Bounds on the magnetization of the Hubbard model on a chain with triangles, pentagons and four sites per cell at n = 9/8

Spin-½ electrons move on an infinite one-dimensional lattice with sites A, B, C and D in each cell. Each cell's bonds, with the far end's cell offset in brackets, are of four types:
  α: A–B, A–C(1)
  β: B–C
  γ: B–D, C–D
  δ: D–D(1)
Coordination numbers are 2 for A, 3 for B and C, and 4 for D.

  H = −Σ_bonds t T_ij + Σ_sites U d_i,

with T_ij = Σ_σ (c†_iσ c_jσ + h.c.), n_i = n_i↑ + n_i↓ and d_i = n_i↑ n_i↓. Here t = 1 and U = 2. There are n = 9/8 electrons per site, or 9/2 per cell. Let m be twice the total Sᶻ per site, and e(m) the lowest energy per site at that m. How large can m be in a ground state, with and without a field term −b m?

Bounds are rounded outwards (lower ones down, upper ones up), the lines' intercepts down and trial values Φ up. Percentages come from the printed numbers, and the percentage of saturation is rounded up.

Lower bounds come from Anderson's argument. In a symmetry-averaged state equivalent terms have equal means, so one cell of H − μ Σ n_i − 2bSᶻ has the same mean as any cluster operator h with the same total coefficient for each type of term. That mean is at least the lowest level of h over all particle numbers, or the sum of these if several clusters share h. The equivalent sites are B ~ C. The coefficients are optimized on the sites A0 B0 C0 D0 (I) and B0 C0 D0 D1 (II), and then on A0 B0 C0 D0 B1 C1 D1, there with T_ij and S_i·S_j allowed on further pairs (S_i the spin at i), in 2 s a point. Sites are named by position, so B1 is site B of cell 1. Upper bounds are from matrix-product states of bond dimension up to 56. The gap between the two is given relative to the energy 1.128 that the lowest trial state gains over uncorrelated sites, filled at random so as to minimize just the on-site terms. These have energy 0.250.

At m = 1/8, with sites numbered from 1 as listed, the coefficients on four sites, at μ = 1.5 and b = 0.47, round to
  h on I = −2 T_12 − 0.95 T_23 − 0.92 T_24 − 0.09 T_34 + 2 d_1 + 3.89 d_2 + 0.07 d_3 + 0.05 d_4 − 1.5 n_1 − 2.76 n_2 − 0.12 n_3 − 0.1 n_4 − 0.94 Sᶻ_1 − 1.85 Sᶻ_2 − 0.02 Sᶻ_3.
  h on II = −0.05 T_12 − 0.99(T_13 + T_23)/2 − T_34 + 0.04(d_1 + d_2)/2 + 1.36 d_3 + 0.59 d_4 − 0.12(n_1 + n_2)/2 − 1.08 n_3 − 0.32 n_4 − 0.01(Sᶻ_1 + Sᶻ_2)/2 − 0.62 Sᶻ_3 − 0.32 Sᶻ_4.
With 0, 1, 2, … electrons the lowest levels are about 0.00, −5.25, −7.72, −8.262, −8.280, −8.276, −8.238, −6.82, −2.95 on I; 0.00, −2.20, −3.43, −3.605, −3.615, −3.610, −3.600, −2.72, −1.05 on II. The proved minima give e ≥ [−8.2802 − 3.6152 + 1.5 × 4.5 + 0.47 × 0.5]/4 ≥ −1.228. A separate certificate, not shown, has less rounded coefficients, and its own minima over all particle numbers give −1.226.

At m = 3/4, the coefficients on four sites, at μ = 1.33 and b = 2.06, round to
  h on I = −2 T_12 − 0.01 T_23 − 0.07 T_24 + 2 d_1 − 0.33 d_2 − 1.33 n_1 + 0.21 n_2 + 0.01 n_3 + 0.02 n_4 − 4.12 Sᶻ_1 − 3.42 Sᶻ_2 − 0.02 Sᶻ_3 − 0.07 Sᶻ_4.
  h on II = −0.99 T_12 − 1.93(T_13 + T_23)/2 − T_34 + 4.33(d_1 + d_2)/2 + 1.39 d_3 + 0.61 d_4 − 2.88(n_1 + n_2)/2 − 0.73 n_3 − 0.62 n_4 − 4.8(Sᶻ_1 + Sᶻ_2)/2 − 2.82 Sᶻ_3 − 1.23 Sᶻ_4.
The levels are about 0.00, −4.66, −4.906, −4.907, −4.905, −4.897, −4.875, −4.75, −0.51 on I; 0.00, −4.52, −6.62, −8.27, −9.028, −9.029, −8.30, −5.38, −2.13 on II. The proved minima give e ≥ [−4.9074 − 9.0291 + 1.33 × 4.5 + 2.06 × 3]/4 ≥ −0.443. A separate certificate with less rounded coefficients gives −0.442.

The table's other lower bounds, including all those on 7 sites, come from separate certificates that are not shown. Unless stated otherwise, what follows uses the better lower bound in each row. Full polarization is m = 7/8. Each certificate holds at every m, as a line of slope b below e(m).
m | lower bound, 4 sites | lower bound, 7 sites | upper bound | gap | the better bound's line
0 | −1.249 | −1.046 | −0.874 | 15% | −1.046
1/8 | −1.226 | −1.036 | −0.878 | 14% | −1.068 + 0.252m
3/8 | −0.989 | −0.836 | −0.675 | 14% | −1.268 + 1.15m
1/2 | −0.844 | −0.690 | −0.573 | 10% | −1.28 + 1.18m
5/8 | −0.671 | −0.536 | −0.456 | 7.1% | −1.45 + 1.462m
3/4 | −0.442 | −0.352 | −0.305 | 4.2% | −1.463 + 1.481m
7/8 | −0.155 | −0.155 | −0.109 | 4.1% | –
At full polarization any large enough b will do, so no line is listed.

Without a field, no line may lie above a trial energy at the ground state's m. Here the state with m = 1/8 reaches −0.878, so m ≤ (−0.878 + 1.268)/1.15 ≤ 0.34. That is 39% of saturation at most. By convexity and spin reversal e(0) is the minimum, so full polarization costs at least −0.155 + 0.878 = 0.723 and at most −0.109 + 1.046 = 0.937 per site. To beat the state with m = 5/8, saturation needs b ≥ (−0.155 + 0.456)/0.25 ≥ 1.204.

In a field, m minimizes e − bm. A line a + sm and a trial value Φ of e − bm then require a + (s − b)m ≤ Φ.
  At b = 0.3 the state with m = 1/8 reaches −0.915, so m ≤ (−0.915 + 1.280)/(1.18 − 0.3) ≤ 0.42.
  At b = 0.6 the state with m = 1/8 reaches −0.953, so m ≤ (−0.953 + 1.280)/(1.18 − 0.6) ≤ 0.57.
  At b = 0.9 the state with m = 1/2 reaches −1.023, so m ≤ (−1.023 + 1.463)/(1.481 − 0.9) ≤ 0.76.
  At b = 1.2 the state with m = 5/8 reaches −1.206, so m ≥ (−1.206 + 1.068)/(0.252 − 1.2) ≥ 0.14.

Convexity also brackets the field that holds a given m between chords (lower limits under 0.01 are left out):
  m = 1/8: b ≤ (−0.456 + 1.036)/0.5 ≤ 1.16
  m = 3/8: b ≥ (−0.836 + 0.878)/0.25 ≥ 0.16 and b ≤ (−0.305 + 0.836)/0.375 ≤ 1.42
  m = 1/2: b ≥ (−0.690 + 0.878)/0.375 ≥ 0.50 and b ≤ (−0.305 + 0.690)/0.25 ≤ 1.54
  m = 5/8: b ≥ (−0.536 + 0.878)/0.5 ≥ 0.68 and b ≤ (−0.109 + 0.536)/0.25 ≤ 1.71
  m = 3/4: b ≥ (−0.352 + 0.573)/0.25 ≥ 0.88 and b ≤ (−0.109 + 0.352)/0.125 ≤ 1.95